Raising a lower bound with batches of operators: 8 electrons in 6 orbitals of tetrafluoroethylene with its C4–F6 bond stretched to 1.50 Å

Tetrafluoroethylene (C₂F₄, SMILES FC(F)=C(F)F, with its heavy atoms numbered from the left), with its C4–F6 bond stretched from 1.32 to 1.50 Å. It lies in the xy plane. Bond lengths in Å: C2–C4 1.33. We keep 8 electrons in 6 localized RHF/6-31G orbitals, and freeze the other 40. Filled in the mean field: 1 = σ(C4–F6), 2 = p(F6), 3 = pz(F6), 4 = πz(C2–C4). Empty: 5 = πz*(C2–C4), 6 = σ*(C4–F6).

Let a_p and b_p remove an up and a down electron from orbital p, and E_pq = a_p†a_q + b_p†b_q. Then H = Σ h_pq E_pq + ½ Σ (pq|rs) (E_pq E_rs − δ_qr E_ps) is defined by these rounded integrals, with h_pq = h_qp and (pq|rs) = (qp|rs) = (rs|pq). Any others are set to zero. That can drop small repulsion integrals. With that and the rounding, this H is only a model of the active space. Energies are in millihartree.
h11 = −5188, h22 = −5009, h33 = −5017, h44 = −2771, h55 = −2415, h66 = −3894, h12 = 2, h16 = 767, h26 = −5, h34 = −87, h35 = −278, h45 = 409
(11|11) = 803, (11|22) = 696, (11|33) = 697, (11|44) = 350, (11|55) = 354, (11|66) = 680, (22|22) = 890, (22|33) = 805, (22|44) = 262, (22|55) = 268, (22|66) = 572, (33|33) = 896, (33|44) = 264, (33|55) = 272, (33|66) = 572, (44|44) = 492, (44|55) = 480, (44|66) = 397, (55|55) = 489, (55|66) = 400, (66|66) = 656
(12|12) = 51, (13|13) = 51, (14|14) = 11, (15|15) = 12, (16|16) = 198, (23|23) = 44, (26|26) = 23, (34|34) = 3, (35|35) = 14, (36|36) = 23, (45|45) = 147, (46|46) = 18, (56|56) = 22
(11|12) = −2, (11|16) = −118, (11|34) = 14, (11|35) = 42, (11|45) = −97, (22|12) = −2, (22|16) = −212, (22|34) = 4, (22|35) = 71, (22|45) = −55, (33|16) = −214, (33|34) = 3, (33|35) = 83, (33|45) = −56, (44|12) = 5, (44|16) = 79, (44|26) = 2, (44|34) = −2, (44|35) = −22, (44|45) = −4, (55|12) = 3, (55|16) = 76, (55|34) = −3, (55|35) = −22, (55|45) = 7, (66|12) = −3, (66|16) = −21, (66|34) = 12, (66|35) = 24, (66|45) = −116
(12|26) = −28, (12|45) = 5, (13|14) = 8, (13|15) = −3, (13|36) = −28, (13|46) = 8, (13|56) = −13, (14|15) = −10, (14|46) = 13, (14|56) = −14, (15|36) = −5, (15|46) = −13, (15|56) = 15, (16|34) = 6, (16|35) = −39, (16|45) = −36, (23|25) = 6, (26|45) = 2, (34|45) = −16, (35|45) = −8, (36|46) = 2, (46|56) = −19

E₀ is the lowest energy of this finite-basis H for 8 electrons with total spin 0. ⟨H⟩ is linear in the moments γ_pq = ⟨E_pq⟩ and Γ(pq|rs) = ⟨E_pq E_rs⟩ − δ_qr γ_ps, the spin-free one- and two-electron reduced density matrices (RDMs). As H is real, we can take the state to be real, with γ_pq = γ_qp and Γ(pq|rs) = Γ(rs|pq) = Γ(qp|sr). Minimizing ⟨H⟩ over all values of the moments that meet a chosen set of necessary conditions is a semidefinite program, and gives a lower bound (the variational 2-RDM method, or bootstrap).

Our operators are the excitations E_pq, the triplet excitations M_pq = √6 b_p†a_q, the singlet pairs S_pq = b_q a_p + b_p a_q, the triplet pairs T_pq = √6 a_q a_p, the hole pairs S† and T†, and c_p = √2 a_p and c†. The square roots only clear fractions. Averaging a state over all directions of its spin leaves γ and Γ unchanged, so we always do so, for trial states too. Then γ and Γ determine the averages of our operators' products, through ⟨a_p†a_q⟩ = γ_pq/2, ⟨a_p†b_r†b_s a_q⟩ = [2Γ(pq|rs) + Γ(ps|rq)]/6 and ⟨a_p†a_r†a_s a_q⟩ = [Γ(pq|rs) − Γ(ps|rq)]/6, and the same with a and b exchanged.

The N-representability conditions that we impose are:
- Sum rules, two for the number of electrons and one for the total spin: Σ γ_pp = 8, Σ_r Γ(pq|rr) = 7γ_pq and Σ_r Γ(pr|rq) = −2γ_pq.
- The square O†O has ⟨O†O⟩ ≥ 0 for every real combination O of the operators in a chosen basis, so that their moment matrix ⟨A†B⟩ is positive semidefinite. It has a block for each type of operator, and the constant 1 counts as type E. Complete blocks give the P (S, T), Q (S†, T†) and G (E, M) conditions.

For a cubic operator O, the three-body terms cancel in the anticommutator {O†, O} = O†O + OO†, which we take as its square. So ⟨{O†, O}⟩ ≥ 0 is one more condition on the same moments (Erdahl). Cubic operators in the basis get blocks of their own, with entries ⟨{A†, B}⟩. The blocks Ec and Ma hold the products E_pq c_r (spin 1/2) and M_pq a_r (spin 3/2), and if complete they give the T2 condition. Sc and Ta hold S_pq c_r (spin 1/2) and T_pq a_r (spin 3/2), and give T1. Not all are independent, as S_pq c_r + S_qr c_p + S_rp c_q = 0.

This H is small enough to diagonalize, so we do that first. To make a trial state, we take the main kets of the exact lowest state, and optimize and round their amplitudes. This trial state, which we don't normalize, gives an upper bound. In its kets, pq creates the singlet pair a_p†b_q† + a_q†b_p†, and pp creates a_p†b_p†.
ψ = 1000|11 22 33 44⟩ − 188|11 22 33 55⟩ − 111|22 33 44 66⟩ − 23|11 22 34 55⟩ + 22|22 33 55 66⟩ + 20|16 22 35 44⟩ − 18|14 22 33 56⟩ − 14|11 22 35 44⟩ − 14|11 22 44 66⟩ − 14|11 33 44 66⟩ + 13|16 22 33 44⟩ − 10|11 22 33 66⟩ − 9|11 22 44 55⟩ + 7|11 22 33 45⟩ − 6|22 35 44 66⟩ + 5|16 22 33 45⟩ + 4|16 22 34 55⟩ − 4|22 33 44 55⟩ + 3|11 22 34 66⟩ + 3|11 22 55 66⟩ + 3|11 33 55 66⟩ − 3|13 22 44 56⟩ − 3|16 22 33 55⟩ + 3|16 22 44 55⟩ − 3|22 33 45 66⟩ + 2|11 22 35 66⟩
Its energy is U ≈ −20969.608, and its correlation energy, counted from its first ket, is 57. The orbitals hold 1.97, 2.00, 2.00, 1.93, 0.07 and 0.03 electrons. By the gap we mean U minus the lower bound, and by a gain or loss a rise or fall of the lower bound. We also use E₀ to judge our progress and decide when to stop.

We start with every linear and quadratic operator in the basis. The bound is then −20971.367.

For a large molecule, one solve for each operator is too slow, so here we add batches of up to 6. A candidate is an operator or small group that would give its block a negative eigenvalue at the minimizer, and its square is that of the lowest eigenvector. In each round we shortlist up to 80 candidates, by cheap estimates that use ψ. Choices are made before rounding, and ties or very near ties are broken arbitrarily. Gains, losses and computed bounds follow from the rounded gaps, so a very small gain or loss shows as zero. Moments, matrix entries, weights and other diagnostics are each rounded from unrounded values, so they can disagree in the last digits, or show as zero when small. Numbers are computed in floating point unless they are called proved. Proved bounds are rounded outwards, and the windows between them come from the printed numbers, as do percentages. By the minimizer we mean the optimal moments, taken near their analytic centre if they aren't unique.

If a square averages to −v at the minimizer, forcing it up to zero should raise the bound by about kv²/2, where k is its stiffness. A new operator often gains more than that, since it allows other squares too. One extra solve gives the stiffness of every square: 1/k = gᵀ(∇²Φ)⁻¹g, where g is the gradient of that average with respect to the independent moments, and Φ = −μ Σ log det is the interior-point solver's barrier, summed over the blocks and scalar inequalities, at the central path's point with μ = gap/200.

Candidates can overlap, if they push the minimizer the same way. With C_ij = g_iᵀ(∇²Φ)⁻¹g_j, the overlap of two is C_ij/√(C_ii C_jj), and a batch's joint estimate is the maximum of w·v − wᵀCw/2 over weights w ≥ 0. We fill batches in several ways: by violation per operator, by estimate per operator, by whatever adds most to the joint estimate per operator, and by estimate within each of the two most promising blocks, if that gives a full batch that is new. To offset the factors √6, we divide the violations in blocks Ma and Ta by 1.5 before comparing them. We then solve again for each batch and keep the best. The gains of single candidates and pairs are shown only for comparison, and the pairs are mostly those with the lowest and highest overlaps.

The dual solution is a certificate: it writes ⟨H⟩ as the bound plus nonnegative terms, such as weighted squares. A term's slack is its value in ψ, so the slacks add up to the gap and show where the bound, or ψ, falls short. In a tight certificate, an operator's square can therefore have a large weight only if the operator nearly annihilates ψ. A certificate's split into squares isn't unique, so squares that we quote in different places can come from different splits.

Round 1. The gap is 1.759.
Slack in each block or other part of the certificate, leaving out any that rounds to zero: E 0.97, M 0.24, S 0.06, S† 0.17, T† 0.32.
The off-diagonal moments that lower the minimizer's energy most, relative to ψ, are Γ(16|33) = 0.0477 (0.0442 in ψ; coefficient −428 in ⟨H⟩, counting every term with this moment), Γ(16|22) = 0.046 (0.042 in ψ; coefficient −424 in ⟨H⟩), Γ(16|16) = −0.225 (−0.218 in ψ; coefficient 198 in ⟨H⟩) and Γ(15|46) = 0.055 (0.025 in ψ; coefficient −26 in ⟨H⟩).
The candidates in any of the batches:
add | lowest eigenvector of the enlarged matrix | eigenvalue −v | eigenvector's square in ψ | k | kv²/2 | gain
E14c5, E15c4, E41c5, E65c5 | 0.8 E14c5 − 0.5 E15c4 − 0.3 E65c5 − 0.08 E41c5 | −0.0087 | 0.0050 | 15000 | 0.57 | 0.495
E14c5, E15c4, E65c5 | 0.8 E14c5 − 0.5 E15c4 − 0.3 E65c5 | −0.0074 | 0.0050 | 14000 | 0.38 | 0.369
E14c5, E41c5, E65c5 | 0.9 E14c5 − 0.3 E65c5 − 0.07 E41c5 | −0.0064 | 0.0045 | 12000 | 0.25 | 0.205
E41c1, E51c6, E56c1 | 0.8 E56c1 − 0.5 E51c6 − 0.3 E41c1 | −0.0095 | 0.0049 | 4500 | 0.20 | 0.192
E41c1, E56c1 | 0.9 E56c1 − 0.3 E41c1 | −0.0054 | 0.0064 | 5700 | 0.083 | 0.058
M14a6, M43a5, M44a5 | M44a5 + 0.2 M14a6 − 0.1 M43a5 | −0.0067 | 0.0019 | 13000 | 0.29 | 0.212
M54a6, M61a6, M64a5 | 0.9 M61a6 + 0.3 M64a5 + 0.2 M54a6 | −0.010 | 0.0029 | 9900 | 0.50 | 0.526
S46c5, S55c1, S56c4 | 0.8 S56c4 − 0.6 S46c5 − 0.2 S55c1 | −0.010 | 0.0063 | 2500 | 0.13 | 0.113
Some pairs of them:
one | other | overlap | gain from both
E14c5, E41c5, E65c5 | E41c1, E51c6, E56c1 | 0.02 | 0.412
E14c5, E41c5, E65c5 | E41c1, E56c1 | 0.38 | 0.205
E41c1, E56c1 | S46c5, S55c1, S56c4 | 0.77 | 0.113
M54a6, M61a6, M64a5 | S46c5, S55c1, S56c4 | 0.84 | 0.526
The batches:
filled by | candidates | sum of estimates | joint estimate | gain
most violated | S46c5, S55c1, S56c4; E41c1, E51c6, E56c1 | 0.33 | 0.20 | 0.194
highest estimates | M54a6, M61a6, M64a5; E14c5, E15c4, E65c5 | 0.88 | 0.64 | 0.595
best joint estimate | M54a6, M61a6, M64a5; E14c5, E41c5, E65c5 | 0.75 | 0.65 | 0.537
block Ec only | E14c5, E15c4, E41c5, E65c5; E41c1, E56c1 | 0.653 | 0.59 | 0.495
block Ma only | M54a6, M61a6, M64a5; M14a6, M43a5, M44a5 | 0.79 | 0.57 | 0.528
We keep E14c5, E15c4, E65c5, M54a6, M61a6 and M64a5.

Round 2. The gap is 1.164.
The candidates in any of the batches:
add | eigenvector | −v | in ψ | k | kv²/2 | gain
E14c3, E65c3 | 0.7 E14c5 − 0.7 E15c4 − 0.3 E65c5 − 0.1 E14c3 + … | −0.00079 | 0.0037 | 110000 | 0.034 | 0.034
E41c5 | 0.8 E14c5 − 0.6 E15c4 − 0.3 E65c5 − 0.06 E41c5 | −0.00075 | 0.0042 | 100000 | 0.028 | 0.033
E63c4 | 0.8 E15c4 − 0.5 E14c5 + 0.3 E65c5 + 0.017 E63c4 | −0.0010 | 0.0027 | 67000 | 0.034 | 0.041
E64c3 | 0.8 E14c5 − 0.4 E15c4 − 0.3 E65c5 + 0.03 E64c3 | −0.0030 | 0.0022 | 86000 | 0.39 | 0.169
E64c5 | 0.7 E14c5 − 0.6 E15c4 − 0.3 E64c5 − 0.3 E65c5 | −0.0011 | 0.0031 | 52000 | 0.031 | 0.048
M11a6, M41a5 | 0.9 M11a6 − 0.3 M61a6 + 0.1 M41a5 − 0.1 M64a5 + … | −0.0023 | 0.0011 | 30000 | 0.079 | 0.119
M13a4 | 0.7 M64a5 + 0.6 M61a6 + 0.2 M13a4 + 0.2 M54a6 | −0.0013 | 0.0036 | 53000 | 0.045 | 0.070
M14a5 | 0.7 M61a6 + 0.6 M64a5 − 0.4 M14a5 + 0.2 M54a6 | −0.0010 | 0.0026 | 63000 | 0.032 | 0.047
M35a6 | 0.9 M61a6 + 0.5 M64a5 + 0.2 M54a6 + 0.008 M35a6 | −0.00034 | 0.0026 | 280000 | 0.016 | 0.021
M63a4 | 0.8 M61a6 + 0.6 M64a5 + 0.2 M54a6 − 0.01 M63a4 | −0.00044 | 0.0034 | 220000 | 0.021 | 0.025
M63a5 | 0.8 M64a5 + 0.6 M61a6 + 0.2 M54a6 − 0.1 M63a5 | −0.0017 | 0.0032 | 40000 | 0.058 | 0.085
S46c5, S55c1, S66c1 | 0.9 S66c1 − 0.4 S46c5 − 0.1 S55c1 | −0.0033 | 0.0035 | 7600 | 0.041 | 0.051
Some pairs of them:
one | other | overlap | gain from both
E63c4 | M35a6 | −0.38 | 0.066
E64c5 | M13a4 | −0.11 | 0.118
M13a4 | M63a4 | 0.60 | 0.099
M14a5 | M63a4 | 0.57 | 0.047
The batches:
filled by | candidates | sum of estimates | joint estimate | gain
most violated | E64c3; E64c5; M63a5; S46c5, S55c1, S66c1 | 0.520 | 0.45 | 0.272
highest estimates | E64c3; M63a5; M13a4; M11a6, M41a5; E64c5 | 0.603 | 0.47 | 0.378
best joint estimate | E64c3; M63a5; M35a6; M11a6, M41a5; M14a5 | 0.575 | 0.51 | 0.330
block Ec only | E64c3; E64c5; E63c4; E41c5; E14c3, E65c3 | 0.517 | 0.39 | 0.293
block Ma only | M63a5; M13a4; M11a6, M41a5; M14a5; M63a4 | 0.235 | 0.18 | 0.411
We keep M11a6, M13a4, M14a5, M41a5, M63a4 and M63a5. To see why M14a5 and M63a4 go together, note that M14a5|16 22 35 44⟩ = M63a4|11 22 33 44⟩ and M14a5|13 22 44 56⟩ = −M63a4|11 22 33 44⟩. In ψ, |16 22 35 44⟩, |13 22 44 56⟩ and |11 22 33 44⟩ have amplitudes 20, −3 and 1000, so they cancel in M14a5 − 0.023 M63a4. Its square averages to 0.0011 in ψ, against 0.0041 for M14a5 alone. The new certificate has M63a4 in the square of M14a5 + 0.55 M64a5 − 0.41 M11a6 − 0.03 M63a4 + …, with weight 54, and its cross terms with M63a4 supply −3.4 of the coefficient −10 of Γ(15|36) in ⟨H⟩.

Round 3. The gap is 0.753.
Slack by part: E 0.28, M 0.06, S 0.06, S† 0.09, T† 0.13, Ma 0.13.
Terms with most slack, taking at most one from each block: the square of E16 + 0.34 E44 + 0.33 E55 − 0.6 + … with weight 476 has 0.12; the square of T16† − 0.33 T45† − 0.21 T35† + 0.1 T34† + … with weight 89 has 0.10.
Off the diagonal, the energy is lowered most by Γ(22|35) = −0.052 (−0.047 in ψ; coefficient 142 in ⟨H⟩), Γ(16|33) = 0.0454 (0.0442 in ψ; coefficient −428 in ⟨H⟩), Γ(11|35) = −0.056 (−0.051 in ψ; coefficient 84 in ⟨H⟩) and Γ(33|35) = −0.0266 (−0.0242 in ψ; coefficient 166 in ⟨H⟩).
The candidates in any of the batches:
add | eigenvector | −v | in ψ | k | kv²/2 | gain
E13c4, E14c4, E65c3, E65c4 | 0.8 E65c4 + 0.4 E15c4 − 0.3 E13c4 − 0.3 E14c4 + … | −0.0022 | 0.0020 | 5900 | 0.014 | 0.019
E64c3 | 0.8 E14c5 − 0.5 E15c4 − 0.3 E65c5 + 0.024 E64c3 | −0.00083 | 0.0018 | 23000 | 0.008 | 0.009
E64c5 | 0.7 E15c4 − 0.5 E14c5 + 0.3 E64c5 + 0.3 E65c5 | −0.000084 | 0.0024 | 22000 | <0.001 | 0.000
M33a6 | 0.9 M11a6 + 0.3 M61a6 + 0.2 M33a6 + 0.1 M41a5 + … | −0.00052 | 0.00079 | 190000 | 0.026 | 0.036
M35a6 | M61a6 + 0.1 M64a5 + 0.1 M54a6 + 0.011 M35a6 + … | −0.00067 | 0.00076 | 120000 | 0.027 | 0.031
M35a6, M51a5, M53a6 | 0.8 M51a5 − 0.4 M61a6 + 0.3 M64a5 − 0.3 M11a6 + … | −0.0060 | 0.0013 | 3700 | 0.067 | 0.110
M41a4 | 0.8 M64a5 − 0.4 M11a6 − 0.4 M41a4 − 0.3 M61a6 + … | −0.0012 | 0.00073 | 16000 | 0.012 | 0.020
M43a6 | 0.8 M11a6 + 0.4 M14a5 − 0.3 M61a6 + 0.2 M43a6 + … | −0.00076 | 0.00067 | 150000 | 0.043 | 0.047
M44a6 | 0.6 M64a5 + 0.5 M14a5 + 0.5 M44a6 + 0.2 M61a6 + … | −0.0024 | 0.0011 | 14000 | 0.040 | 0.064
M51a3 | M11a6 + 0.1 M41a5 + 0.09 M14a5 + 0.011 M51a3 + … | −0.00074 | 0.00080 | 210000 | 0.057 | 0.054
M51a4 | 0.9 M14a5 + 0.4 M11a6 + 0.2 M41a5 − 0.019 M51a4 + … | −0.00054 | 0.00051 | 170000 | 0.025 | 0.036
M55a6 | 0.6 M55a6 − 0.5 M64a5 − 0.5 M14a5 − 0.4 M61a6 + … | −0.0033 | 0.0015 | 12000 | 0.065 | 0.089
Some pairs of them:
one | other | overlap | gain from both
E13c4, E14c4, E65c3, E65c4 | M35a6, M51a5, M53a6 | 0.71 | 0.111
M33a6 | M51a3 | 0.76 | 0.058
M41a4 | M51a4 | −0.20 | 0.061
M44a6 | M55a6 | 0.21 | 0.122
The batches:
filled by | candidates | sum of estimates | joint estimate | gain
most violated | M55a6; M44a6; M35a6, M51a5, M53a6; E64c3 | 0.180 | 0.12 | 0.201
highest estimates | M55a6; M51a3; M43a6; M44a6; M35a6; M33a6 | 0.258 | 0.14 | 0.193
best joint estimate | M55a6; M51a3; M51a4; M44a6; M43a6; M41a4 | 0.242 | 0.17 | 0.223
block Ec only | E64c3; E13c4, E14c4, E65c3, E65c4; E64c5 | 0.022 | 0.018 | 0.053
We keep M41a4, M43a6, M44a6, M51a3, M51a4 and M55a6.

Round 4. The gap is 0.530.
Slack by part: E 0.24, M 0.05, S 0.01, S† 0.07, T† 0.09, Ma 0.07.
The candidates in any of the batches:
add | eigenvector | −v | in ψ | k | kv²/2 | gain
M31a5 | 0.7 M55a6 − 0.5 M64a5 + 0.2 M11a6 + 0.2 M31a5 + … | −0.0011 | 0.00046 | 24000 | 0.015 | 0.028
M34a6 | 0.7 M44a6 + 0.5 M64a5 − 0.4 M11a6 − 0.1 M34a6 + … | −0.0011 | 0.00044 | 22000 | 0.013 | 0.030
M35a6, M51a5, M53a6 | 0.8 M51a5 − 0.4 M61a6 − 0.2 M54a6 − 0.2 M53a6 + … | −0.0023 | 0.00060 | 9000 | 0.024 | 0.055
M41a3 | 0.7 M61a6 + 0.4 M64a5 + 0.4 M41a4 − 0.07 M41a3 + … | −0.00036 | 0.00049 | 42000 | 0.003 | 0.007
M45a6 | 0.7 M64a5 − 0.6 M11a6 + 0.3 M14a5 + 0.013 M45a6 + … | −0.00022 | 0.00032 | 410000 | 0.010 | 0.018
Some pairs of them:
one | other | overlap | gain from both
M31a5 | M41a3 | −0.17 | 0.034
M34a6 | M35a6, M51a5, M53a6 | 0.26 | 0.071
M34a6 | M41a3 | 0.60 | 0.034
M35a6, M51a5, M53a6 | M41a3 | 0.49 | 0.063
The batches:
filled by | candidates | sum of estimates | joint estimate | gain
most violated | M34a6; M31a5; M35a6, M51a5, M53a6; M41a3 | 0.055 | 0.034 | 0.084
highest estimates | M31a5; M34a6; M45a6; M35a6, M51a5, M53a6 | 0.062 | 0.036 | 0.093
best joint estimate | M31a5; M34a6; M45a6; M35a6, M51a5, M53a6 | 0.062 | 0.036 | 0.093
We keep M31a5, M34a6, M35a6, M45a6, M51a5 and M53a6.

Round 5. The gap is 0.437.
Terms with most slack: the square of E16 + 0.32 E44 + 0.32 E55 − 0.62 + … with weight 479 has 0.11; the square of T16† − 0.46 T35† − 0.38 T45† + 0.29 T34† + … with weight 43 has 0.05.
The candidates in any of the batches:
add | eigenvector | −v | in ψ | k | kv²/2 | gain
M13a5 | 0.8 M13a5 − 0.4 M64a5 + 0.3 M14a5 − 0.2 M51a5 + … | −0.00051 | 0.0021 | 23000 | 0.003 | 0.009
M21a2 | 0.5 M21a2 + 0.4 M61a6 + 0.4 M51a5 − 0.4 M44a6 + … | −0.000084 | 0.000094 | 190000 | 0.001 | 0.003
M22a6 | 0.6 M22a6 + 0.5 M55a6 + 0.4 M61a6 − 0.3 M44a6 + … | −0.00016 | 0.00016 | 34000 | <0.001 | 0.002
M31a3 | 0.6 M44a6 + 0.5 M31a3 + 0.4 M41a4 − 0.3 M11a6 + … | −0.00012 | 0.00020 | 75000 | 0.001 | 0.003
M31a4 | 0.7 M14a5 + 0.4 M31a4 + 0.3 M44a6 − 0.3 M51a5 + … | −0.00026 | 0.00053 | 78000 | 0.003 | 0.006
M33a6 | 0.6 M33a6 + 0.5 M44a6 − 0.3 M55a6 − 0.3 M61a6 + … | −0.00016 | 0.00021 | 40000 | 0.001 | 0.002
M41a3 | 0.7 M14a5 + 0.4 M61a6 + 0.3 M41a4 − 0.07 M41a3 + … | −0.000062 | 0.00016 | 320000 | 0.001 | 0.003
M52a5 | 0.8 M14a5 + 0.3 M11a6 + 0.3 M51a5 − 0.04 M52a5 + … | −0.000025 | 0.00018 | 1200000 | <0.001 | 0.001
M61a2 | 0.7 M61a6 + 0.6 M11a6 − 0.3 M44a6 − 0.003 M61a2 + … | −0.000057 | 0.00020 | 350000 | 0.001 | 0.002
Some pairs of them:
one | other | overlap | gain from both
M21a2 | M31a3 | 0.98 | 0.003
M22a6 | M33a6 | 0.92 | 0.002
M31a3 | M41a3 | −0.11 | 0.008
M31a3 | M52a5 | 0.13 | 0.004
The batches:
filled by | candidates | sum of estimates | joint estimate | gain
most violated | M13a5; M31a4; M33a6; M22a6; M31a3; M21a2 | 0.009 | 0.005 | 0.020
highest estimates | M13a5; M31a4; M21a2; M41a3; M31a3; M61a2 | 0.010 | 0.005 | 0.022
best joint estimate | M13a5; M31a4; M21a2; M41a3; M52a5; M61a2 | 0.009 | 0.005 | 0.023
We keep M13a5, M21a2, M31a4, M41a3, M52a5 and M61a2.

With 30 operators added, the bound is −20970.022 and the gap is 0.414. We stop here, because none of the batches that we try next would close even a twentieth of the gap.

Gains from completing one block: Ec → 0.365; Ma → 0.158; Sc → 0.107; Ta → 0.000.
Completing every cubic block would leave a gap of 0.047.

Call an orbital full if it holds over 1.5 electrons in ψ, empty if under 0.5, and otherwise half-full. This is what the bound loses when a whole class of operators is taken out of the basis, leaving aside the constant and any linear operators:
block | takes electrons from | puts them into | operators | loss
Ec | empty, full | full | 2 | 0.000
Ec | empty, empty | empty | 1 | 0.000
Ma | empty, full | full | 8 | 0.203
Ma | full, full | full | 5 | 0.060
Ma | empty, empty | full | 2 | 0.024
Ma | full, full | empty | 4 | 0.066
Ma | empty, full | empty | 7 | 0.167
Ma | empty, empty | empty | 1 | 0.007

The sum-of-squares certificate for the conditions that we chose, rounded to rational numbers and verified in exact arithmetic, proves E₀ ≥ −20970.022. These are some of its main squares:
weight | operator | slack
479 | E16 + 0.32 E44 + 0.31 E55 − 0.61 + … | 0.106
156 | E45 + 0.36 E55 + 0.34 E44 − 0.47 + … | 0.074
143 | M11a6 − 0.2 M64a5 + 0.15 M41a5 + 0.12 M21a2 + … | 0.011
105 | M14a5 + 0.45 M51a5 + 0.27 M21a2 + 0.26 M41a4 + … | 0.014
30 | M64a5 − 0.5 M13a5 + 0.35 M44a6 + 0.19 M13a4 + … | 0.043
15 | M51a5 − 0.59 M44a6 + 0.51 M21a2 − 0.26 M54a6 + … | 0.007
The sum E44 + E55 counts the electrons in πz(C2–C4) and πz*(C2–C4) together, and that number fluctuates much less than its parts: its variance is 0.0041 in ψ, against 0.14 for E55 alone.
Since M14a5 puts an electron into the nearly full σ(C4–F6), and its adjoint puts an electron into the nearly full πz(C2–C4), both nearly annihilate ψ, and its square averages to only 0.0041 there.
Since M64a5 takes an electron from the nearly empty πz*(C2–C4), and its adjoint takes an electron from the nearly empty σ*(C4–F6), both nearly annihilate ψ, and its square averages to only 0.0077 there.

With the trial state, we have proved −20970.022 ≤ E₀ ≤ −20969.607, a window of 0.415, or 0.73% of ψ's correlation energy. Our earlier diagonalization gave E₀ ≈ −20969.644, so the lower bound is off by 0.378 and the upper by 0.037.